Densest packings on the square-kagome lattice that avoid given separations

The infinite square-kagome lattice has sites (−1,−1), (1,−1), (−1,1), (1,1) of type A and (3,0), (0,3) of type B, repeated with periods (6,0) and (0,6), with metric R² = x² + y². Each site has an occupation n = 0 or 1. Pairs fall into symmetry classes, and no two particles may form a pair of an excluded class.

class | R² | example | pairs per site
3 | 8 | (−1,−1) to (1,1), A–A | 1/3
5 | 17 | (1,1) to (−3,0), A–B | 4/3
6 | 18 | (3,0) to (0,3), B–B | 2/3
7 | 20 | (1,−1) to (5,1), A–A | 2/3
8 | 29 | (5,1) to (0,3), A–B | 4/3

Bound the greatest density θ of this hard-core gas, over all configurations, when the excluded classes are {3, 5}, {3, 5, 6}, {3, 5, 6, 7} or {3, 5, 6, 7, 8}.

An inequality that holds in every state of a small cluster can be averaged over all the cluster's symmetry images. That makes it a linear constraint on θ = ⟨n⟩ in any configuration, periodic or not. Below, a, b, c, … are the values on a cluster's sites, in order, and brackets give the classes of their pairs. In terms of the densities on each type of site, θ = (2θ_A + θ_B)/3.

Excluding {3, 5}.
On the pair a (−1,−1), b (1,1) [types AA; excluded], ⟨(1−a)(1−b)⟩ = 1 − 2θ_A ≥ 0. Hence θ ≤ 2/3.
On (−3,0), (1,1) [types BA; excluded], ⟨(1−a)(1−b)⟩ = 1 − θ_A − θ_B ≥ 0. With the constraints so far, θ ≤ 1/2.
On the 5-site cluster a (−1,−1), b (1,1), c (−3,0), d (1,−1), e (0,3) [types AABAB; ab, bc, cd, de, ea excluded], one of a ≠ b, b ≠ c, c ≠ d, d ≠ e, e ≠ a must fail. Their failure rates obey (1 − 2θ_A) + 4(1 − θ_A − θ_B) ≥ 1, or 2 − 3θ_A − 2θ_B ≥ 0. With the constraints so far, θ ≤ 5/12.
With particles only at (−1,1), (1,1), (0,3), (−1,5), (1,5), with periods (6,6), (6,−6) (12-site cell), θ = 5/12 is attained.

Excluding {3, 5, 6}. The bound θ ≤ 5/12 still holds.
With the same packing, θ = 5/12 is attained.

Excluding {3, 5, 6, 7}.
On a (1,−1), b (3,0), c (−1,1), d (5,1), e (0,3) [types ABAAB; ac, ad, ae, bc, be excluded; bd, ce in a further class 2, with R² = 5], ⟨b(1−a)(1−d) + (1−a)(1−b)(1−c)(1−e)⟩ = 1 − 2θ_A − θ_B ≥ 0. With the constraints so far, θ ≤ 1/3.
With particles only where y ≡ 2 mod 3 (6-site cell), θ = 1/3 is attained.

Excluding {3, 5, 6, 7, 8}. The bound θ ≤ 1/3 still holds.
With the same packing, θ = 1/3 is attained.

excluded classes | sites in the largest cluster that the bound uses | upper bound | packing's density | gap relative to that density
{3, 5} | 5 | 5/12 | 5/12 | 0
{3, 5, 6} | 5 | 5/12 | 5/12 | 0
{3, 5, 6, 7} | 5 | 1/3 | 1/3 | 0
{3, 5, 6, 7, 8} | 5 | 1/3 | 1/3 | 0